Second-order bounds on the occupation of 5a″ in diketene

Diketene, C₄H₄O₂, has the SMILES C=C1CC(=O)O1, whose order numbers its heavy atoms. The conformer taken has these (x, y, z) in Å and their images under x → −x: C1 (0, 0.61, −1.69), C2 (0, 0.30, −0.40), C3 (0, −0.91, 0.50), C4 (0, 0.16, 1.60), O5 (0, 0.23, 2.79), O6 (0, 1.21, 0.68), H on C1 (0, 1.64, −2.02), H on C1 (0, −0.17, −2.44), H on C3 (−0.89, −1.54, 0.48). Ĥ is the Coulomb Hamiltonian of 8 electrons (36 more are frozen) in 8 orbitals: 17a′² 3a″² 18a′² 4a″² of Hartree–Fock (RHF) in cc-pVDZ, and the span of their 4 most occupied MP2 natural virtuals. Its rounded integrals define a finite-basis problem, not the continuum one. Energies are in Eh, with totals counted from E(RHF) = −303.508 Eh. The Fock levels are 17a′ −0.529 (31% on O6), 3a″ −0.520 (53% on O5), 18a′ −0.457 (59% on O5), 4a″ −0.373 (50% on C1), 5a″ 0.252 (49% on C2), 6a″ 0.355 (57% on C4), 19a′ 0.707 and 20a′ 0.895. Percentages are uncertified weights of orbitals on atoms and, below, of vectors in excitations i → a of the RHF determinant (only the largest are listed).

ψ is the lowest of 900 ¹A′ states (in Cs), and A is the occupation of 5a″, the number of electrons in that orbital. Operators are projected on these states. Enclose ⟨A⟩ in ψ with a width quadratic in the error of the trial states φ: Ritz vectors in the Hartree–Fock determinant's Krylov spaces. A sharp floor under the second level may be used. Bounds are rounded outwards. Widths are taken from the printed bounds; other table entries, intermediate steps and diagnostics use unrounded values.

As exceptions, shares of the width and ratios quoted in the text come from the printed numbers. The bound s on the sine of φ's angle to ψ is rounded up.

The one-electron matrix of A has the rounded eigenvalues 0 (×7), 1. Filling the unrounded ones from either end with 4 pairs gives A₋ = 0 ≤ A ≤ A₊ = 2. The second ¹A′ level (95% 4a″ → 5a″), rounded down, is β = 0.382. A verified Cholesky factorization of Ĥ − β plus a rank-one term proves that only ψ lies below it (this step needs the whole matrix, and is not timed below). Let E and a be the means in φ, r = (Ĥ − E)φ, σ = ‖r‖ and f = (A − a)φ. By Temple and Eckart, the sine of φ's angle to ψ is at most s = σ/√(σ² + (β − E)²).

For x ⊥ φ, subtracting [Ĥ, |x⟩⟨φ| − |φ⟩⟨x|] from A leaves ⟨A⟩ unchanged since ψ is an eigenstate (the hypervirial theorem). In φ, the mean becomes a′ = a − 2⟨r, x⟩ and the spread ρ = ‖f − Kx‖, where K is Ĥ − E projected off φ. Splitting ψ along and across φ then puts ⟨A⟩ between a′ ∓ 2sρ + s²(A∓ − a′ ∓ 2σ‖x‖), and solving Kx ≈ f removes the term linear in s.

Krylov 6 has E = −0.0660 and σ = 0.009303, so s = 0.009303/√(0.009303² + 0.4480²) ≈ 0.0208. It has a = 0.062494, ‖f‖ = 0.3445 and ⟨r, f⟩ = −0.000413. On f, K has mean 0.73221 and root mean square 0.74469, so the best multiple is x = (0.73221/0.74469²) f = 1.32 f, with ρ = 0.3445×√(1 − (0.73221/0.74469)²) ≈ 0.0628. With x minimizing ρ among m vectors f, Kf, …:
m | ms | ρ | ‖x‖ | a′ | 2sρ | lower | upper
0 | – | 0.345 | 0 | 0.062494 | 0.0143 | 0.048 | 0.078
1 | 2 | 0.0628 | 0.455 | 0.063585 | 0.00261 | 0.0609 | 0.0671
2 | 7 | 0.0284 | 0.474 | 0.063772 | 0.00118 | 0.0625 | 0.0658
4 | 12 | 0.00782 | 0.481 | 0.063833 | 0.000325 | 0.0634 | 0.0650
8 | 17 | 0.00127 | 0.482 | 0.063890 | 5.27×10⁻⁵ | 0.06380 | 0.06479
16 | 25 | 9.55×10⁻⁶ | 0.482 | 0.063894 | 3.97×10⁻⁷ | 0.06386 | 0.06474

At m = 8 the bounds are 0.063890 − 5.27×10⁻⁵ − 0.000431×(0.064 + 0.0090) and 0.063890 + 5.27×10⁻⁵ + 0.000431×(1.936 + 0.0090). The two terms in ρ are then 11% of the width, against 95% at m = 0. The last x is 82% 4a″² → 5a″² and 10% 3a″ 4a″ → 5a″², and its largest contributions to a′ − a are 0.0014 (4a″² → 5a″²) and −0.00021 (3a″ 4a″ → 5a″²).

Diagonalization gives 0.0639303, from which these errors are counted. Each row uses the first m within 15% of its best width, and the last column divides its width by 0.0639, the distance from RHF's 0 to the uncertified true 0.0639 (A₋ or A₊ marks a bound no better than that):
φ | dimension | σ | s | error of a | of the last a′ | width at m = 0 | m used | lower | upper | relative width
RHF | 1 | 0.301 | 0.620 | −0.064 | −0.064 | 0.77 | 0 | A₋ | 0.77 | 12
Krylov 2 | 2 | 0.115 | 0.255 | −0.051 | −0.021 | 0.22 | 4 | 0.03 | 0.18 | 2.3
Krylov 4 | 4 | 0.0379 | 0.0845 | −0.010 | −0.00061 | 0.13 | 8 | 0.062 | 0.078 | 0.25
Krylov 6 | 6 | 0.00930 | 0.0208 | −0.0014 | −3.6×10⁻⁵ | 0.030 | 8 | 0.06380 | 0.06479 | 0.015
Krylov 8 | 8 | 0.00256 | 0.00571 | −6.9×10⁻⁵ | −6.1×10⁻⁶ | 0.0081 | 16 | 0.063921 | 0.063988 | 0.0010
Krylov 12 | 12 | 0.000468 | 0.00105 | 1.8×10⁻⁵ | −6.7×10⁻⁸ | 0.0015 | 16 | 0.0639301 | 0.0639324 | 3.6×10⁻⁵

For RHF the commutator gains less than 15%. From Krylov 2 to Krylov 12, s falls 240-fold, the plain width 150-fold and the corrected one 65000-fold. The largest changes of occupation from RHF are 3a″ −0.034, 18a′ −0.015, 4a″ −0.063, 5a″ +0.064 and 6a″ +0.034 (uncertified).

Changing C4–O5 from 1.19 Å (moving its two sides rigidly), with new orbitals, Krylov 12 gives:
C4–O5 | RHF | range | s | m | ρ | a′ | lower | upper
1.00 Å | 0 | [0, 2] | 0.0014 | 16 | 2.0×10⁻⁵ | 0.0629450 | 0.0629448 | 0.0629484
1.40 Å | 0 | [0, 2] | 0.0011 | 16 | 8.5×10⁻⁶ | 0.0654326 | 0.0654324 | 0.0654348
1.60 Å | 0 | [0, 2] | 0.0024 | 16 | 2.1×10⁻⁵ | 0.067714 | 0.067714 | 0.067726
1.90 Å | 0 | [0, 2] | 0.0095 | 16 | 2.2×10⁻⁵ | 0.06391 | 0.06390 | 0.06409

So ⟨A⟩ is higher at 1.60 Å than at any other value shown.